From D towards DQG, one inequality at a time: 1,2,4-trioxolane (C₂H₄O₃), (4e, 4o)

The model geometry is C2, with these bond lengths in Å: C1–O1, C2–O1 1.41; C1–O3, C2–O2 1.40; O2–O3 1.42; C1–H1, C2–H4 1.09; C1–H2, C2–H3 1.10. Angles: C2–O1–C1 105°, O3–C1–O1 106°, H1–C1–O1 111°, H2–C1–O1 109°. Dihedrals: H1–C1–O1–C2 −130°, H2–C1–O1–C2 107°, C2–O1–C1–O3 about −14°. H is the Coulomb Hamiltonian of 4 electrons in the 4 natural orbitals of a ¹A CASSCF/cc-pVDZ solution, with 18 inner orbitals (10 a, 8 b) kept full. This finite model is defined by its integrals in double precision, and its lower bounds say nothing about the continuum.

Orbitals (C2 labels; main atomic weights):
1 (a): σ(C1–H2, C2–H3); H2/H3 1s 44%, C 2p 42%
2 (b): σ(C1–H2, C2–H3); H2/H3 1s 45%, C 2p 40%
3 (a): σ*(C1–H2, C2–H3); H2/H3 1s 53%, C 2p 26%
4 (b): σ*(C1–H2, C2–H3); H2/H3 1s 52%, C 2p 26%

The determinant Φ with occupations |2200⟩ lies at −302.5441 hartree. E is H's lowest singlet eigenvalue, in millihartree (mEh) from there, and −E will be called the correlation energy. Starting from the D lower bound, how much does each short violated inequality of type Q or G buy?

Energy bounds are rounded outwards (lower ones down, upper ones up). The gaps and percentages that follow come from the printed numbers.

⟨H⟩ is linear in the one- and two-electron density matrices (the moments), so its minimum under conditions that every state obeys is a lower bound, here certified in interval arithmetic. The minimizing moments are called the optimum. With annihilators a, occupations n = a†a and their total N, ⟨B†B⟩ ≥ 0 for any linear combination B of monomials aa (D), a†a† (Q) or a†a (G). The moments are spin-invariant, and obey the sum rules ⟨X(N − 4)⟩ = ⟨XS_z⟩ = 0 for X = 1 or a†a.

Full CI (12 ¹A functions) gives a state Ψ with the leading weights |2200⟩ 0.981, |1111⟩ 0.0092, |2002⟩ 0.0024, |2020⟩ 0.0024, |0220⟩ 0.0023, |0202⟩ 0.0022 and occupations 1.982, 1.981, 0.019, 0.019. Ψ proves E ≤ −33.6863 and is numerically exact, so a lower bound's gap to that is its own slack. D gives E ≥ −1060.9, a gap of 3049% of the correlation energy, and DQG gives E ≥ −33.6871 (0.0024%, in 0.02 s). Each step below finds a few monomials that expose a violation in the last optimum, imposes the condition on all their combinations (a small block of its matrix), and minimizes again. Progress is given as a share of the way from D to DQG. Moments are uncertified, and those of the D optimum include the occupations 1.999, 2.000, 0.001, 0.000.

Step 1. The optimum violates G on orbitals 1, 2 [σ(C1–H2, C2–H3)]. Take B₁ = a†₁↑a₂↑ and B₂ = a†₂↓a₁↓.
rounded mean of | Ψ | D
B₁†B₁ = (1−n₁↑)n₂↑ = n₂↑ − n₁↑n₂↑ | 0.009 | 0.000
B₂†B₂ = n₁↓(1−n₂↓) = n₁↓ − n₁↓n₂↓ | 0.009 | 0.000
B₁†B₂ = a†₂↑a₁↑a†₂↓a₁↓ = a†₂↑a†₂↓a₁↓a₁↑ | 0.005 | −1.500
In the last column B₁ has a mean square of about zero, which by Cauchy–Schwarz leaves no room for such a cross term. For B = B₁ + B₂, ⟨B†B⟩ = 0.000 + 0.000 − 2×1.500 = −3.000, against 0.028 in Ψ. Then E ≥ −300.8, up by 760.1, and 74% of the way.

Step 2. The optimum violates G on orbital 2 [σ(C1–H2, C2–H3)]. For B = a†₂↑a₂↓, B†B = (1−n₂↑)n₂↓ = n₂↓ − n₂↑n₂↓ has the mean 0.005 in Ψ, but −0.495 in that optimum. Then E ≥ −52.0, up by 248.8, and 98% of the way.

Step 3. The optimum violates G on orbitals 1, 2 [σ(C1–H2, C2–H3)] and 4 [σ*(C1–H2, C2–H3)]. Take B₁ = a†₂↓a₁↓ and B₂ = a†₁↑a₄↑.
rounded mean of | Ψ | after step 2
B₁†B₁ = n₁↓(1−n₂↓) = n₁↓ − n₁↓n₂↓ | 0.009 | 0.020
B₂†B₂ = (1−n₁↑)n₄↑ = n₄↑ − n₁↑n₄↑ | 0.004 | 0.013
B₁†B₂ = a†₁↓a₂↓a†₁↑a₄↑ = −a†₁↑a†₁↓a₄↑a₂↓ | 0.000 | 0.051
In the last column the cross term's size exceeds the Cauchy–Schwarz limit √(0.020×0.013) = 0.016. For B = B₁ − B₂, ⟨B†B⟩ = 0.020 + 0.013 − 2×0.051 = −0.069, against 0.013 in Ψ. Then E ≥ −51.7, up by 0.3, and 98% of the way.

Step 4. The optimum violates Q on orbitals 1, 2 [σ(C1–H2, C2–H3)] and 3 [σ*(C1–H2, C2–H3)]. Take B₁ = a†₂↑a†₂↓ and B₂ = a†₁↑a†₃↓.
rounded mean of | Ψ | after step 3
B₁†B₁ = (1−n₂↑)(1−n₂↓) = 1 − n₂↑ − n₂↓ + n₂↑n₂↓ | 0.005 | 0.018
B₂†B₂ = (1−n₁↑)(1−n₃↓) = 1 − n₁↑ − n₃↓ + n₁↑n₃↓ | 0.005 | 0.007
B₁†B₂ = a₂↓a₂↑a†₁↑a†₃↓ = a†₁↑a†₃↓a₂↓a₂↑ | 0.000 | 0.046
In the last column the cross term's size exceeds the Cauchy–Schwarz limit √(0.018×0.007) = 0.011. For B = B₁ − B₂, ⟨B†B⟩ = 0.018 + 0.007 − 2×0.046 = −0.067, against 0.010 in Ψ. Then E ≥ −51.3, up by 0.4, and 98% of the way.

Step 5. The optimum violates G on orbitals 1 [σ(C1–H2, C2–H3)] and 3 [σ*(C1–H2, C2–H3)]. Take B₁ = a†₁↑a₃↓ and B₂ = a†₁↑a₁↓.
rounded mean of | Ψ | after step 4
B₁†B₁ = (1−n₁↑)n₃↓ = n₃↓ − n₁↑n₃↓ | 0.005 | 0.008
B₂†B₂ = (1−n₁↑)n₁↓ = n₁↓ − n₁↑n₁↓ | 0.005 | −0.002
B₁†B₂ = (1 − n₁↑)a†₃↓a₁↓ | 0.000 | 0.027
The last column's −0.002 for B₂ is already impossible, and the cross term makes it worse. For B = B₁ − B₂, ⟨B†B⟩ = 0.008 − 0.002 − 2×0.027 = −0.048, against 0.010 in Ψ. Then E ≥ −50.4, up by 0.9, and 98% of the way.

Step 6. The optimum violates G on orbitals 3, 4 [σ*(C1–H2, C2–H3)]. Take B₁ = a†₄↑a₃↓ and B₂ = a†₃↑a₄↓.
rounded mean of | Ψ | after step 5
B₁†B₁ = n₃↓(1−n₄↑) = n₃↓ − n₃↓n₄↑ | 0.005 | 0.003
B₂†B₂ = (1−n₃↑)n₄↓ = n₄↓ − n₃↑n₄↓ | 0.005 | 0.003
B₁†B₂ = a†₃↓a₄↑a†₃↑a₄↓ = −a†₃↑a†₃↓a₄↓a₄↑ | −0.005 | −0.010
In the last column the cross term's size exceeds the Cauchy–Schwarz limit √(0.003×0.003) = 0.003. For B = B₁ + B₂, ⟨B†B⟩ = 0.003 + 0.003 − 2×0.010 = −0.014, against 0.000 in Ψ. Then E ≥ −47.8, up by 2.6, and 99% of the way.

Step 7. The optimum violates G on orbitals 1, 2 [σ(C1–H2, C2–H3)] and 3, 4 [σ*(C1–H2, C2–H3)]. Take B₁ = a†₂↓a₁↓, B₂ = a†₃↓a₄↓ and B₃ = a†₁↑a₂↑.
rounded mean of | Ψ | after step 6
B₁†B₁ = n₁↓(1−n₂↓) = n₁↓ − n₁↓n₂↓ | 0.009 | 0.019
B₂†B₂ = (1−n₃↓)n₄↓ = n₄↓ − n₃↓n₄↓ | 0.009 | 0.018
B₃†B₃ = (1−n₁↑)n₂↑ = n₂↑ − n₁↑n₂↑ | 0.009 | 0.018
B₁†B₂ = a†₁↓a₂↓a†₃↓a₄↓ = a†₁↓a†₃↓a₄↓a₂↓ | −0.005 | −0.018
B₁†B₃ = a†₁↓a₂↓a†₁↑a₂↑ = a†₁↑a†₁↓a₂↓a₂↑ | 0.005 | −0.018
B₂†B₃ = a†₄↓a₃↓a†₁↑a₂↑ = a†₁↑a†₄↓a₃↓a₂↑ | −0.005 | −0.004
For B = B₁ + B₂ + B₃, the last column gives ⟨B†B⟩ = 0.019 + 0.018 + 0.018 − 2×0.018 − 2×0.018 − 2×0.004 = −0.025, against 0.017 in Ψ. Then E ≥ −45.9, up by 1.9, and 99% of the way.

Step 8. The optimum violates G on orbitals 1 [σ(C1–H2, C2–H3)] and 4 [σ*(C1–H2, C2–H3)]. Take B₁ = a†₁↑a₄↑ and B₂ = a†₁↓a₄↓.
rounded mean of | Ψ | after step 7
B₁†B₁ = (1−n₁↑)n₄↑ = n₄↑ − n₁↑n₄↑ | 0.004 | 0.000
B₂†B₂ = (1−n₁↓)n₄↓ = n₄↓ − n₁↓n₄↓ | 0.004 | 0.000
B₁†B₂ = a†₄↑a₁↑a†₁↓a₄↓ = −a†₁↓a†₄↑a₄↓a₁↑ | 0.000 | −0.008
In the last column B₁ has a mean square of about zero, which by Cauchy–Schwarz leaves no room for such a cross term. For B = B₁ + B₂, ⟨B†B⟩ = 0.000 + 0.000 − 2×0.008 = −0.016, against 0.008 in Ψ. Then E ≥ −45.4, up by 0.5, and 99% of the way.

Step 9. The optimum violates Q on orbitals 1, 2 [σ(C1–H2, C2–H3)] and 3, 4 [σ*(C1–H2, C2–H3)]. Take B₁ = a†₃↑a†₄↓ and B₂ = a†₁↑a†₂↓.
rounded mean of | Ψ | after step 8
B₁†B₁ = (1−n₃↑)(1−n₄↓) = 1 − n₃↑ − n₄↓ + n₃↑n₄↓ | 0.986 | 0.975
B₂†B₂ = (1−n₁↑)(1−n₂↓) = 1 − n₁↑ − n₂↓ + n₁↑n₂↓ | 0.005 | 0.000
B₁†B₂ = a₄↓a₃↑a†₁↑a†₂↓ = a†₁↑a†₂↓a₄↓a₃↑ | −0.049 | −0.070
In the last column B₂ has a mean square of about zero, which by Cauchy–Schwarz leaves no room for such a cross term. For B = B₁ + 9B₂, ⟨B†B⟩ = 0.975 + 81×0.000 − 18×0.070 = −0.285, against 0.509 in Ψ. Then E ≥ −44.7, up by 0.7, and 99% of the way.

Step 10. The optimum violates G on orbitals 3, 4 [σ*(C1–H2, C2–H3)]. Take B₁ = a†₃↑a₃↓ and B₂ = a†₄↑a₄↓.
rounded mean of | Ψ | after step 9
B₁†B₁ = (1−n₃↑)n₃↓ = n₃↓ − n₃↑n₃↓ | 0.0046 | 0.0041
B₂†B₂ = (1−n₄↑)n₄↓ = n₄↓ − n₄↑n₄↓ | 0.0046 | 0.0035
B₁†B₂ = a†₃↓a₃↑a†₄↑a₄↓ = a†₃↓a†₄↑a₄↓a₃↑ | −0.0046 | −0.0077
In the last column the cross term's size exceeds the Cauchy–Schwarz limit √(0.0041×0.0035) = 0.0038. For B = B₁ + B₂, ⟨B†B⟩ = 0.0041 + 0.0035 − 2×0.0077 = −0.0078, against 0.0000 in Ψ. Then E ≥ −43.7, up by 1.0, and 99.0% of the way.

Some later steps, taken in the same way:
step | type | the block's lowest eigenvalue | E ≥ | of the way | gap over −E
15 | G | −0.0028 | −41.6 | 99.2% | 23%
20 | Q | −0.0023 | −39.5 | 99.4% | 17%
30 | G | −0.00013 | −38.8 | 99.5% | 15%
36 | G | −0.000003 | −38.8 | 99.5% | 15%

At step 10, withdrawing the block of step 1, 2, 3, 4, 5, 6, 7, 8, 9 or 10 would cost under 0.1, under 0.1, under 0.1, 2.3, 0.4, 1.5, 2.2, 0.4, 1.7 or 1.0 mEh. After step 36 the search finds nothing more to add. After step 36, the whole matrices still have an eigenvalue of −0.0071 in Q and −0.010 in G.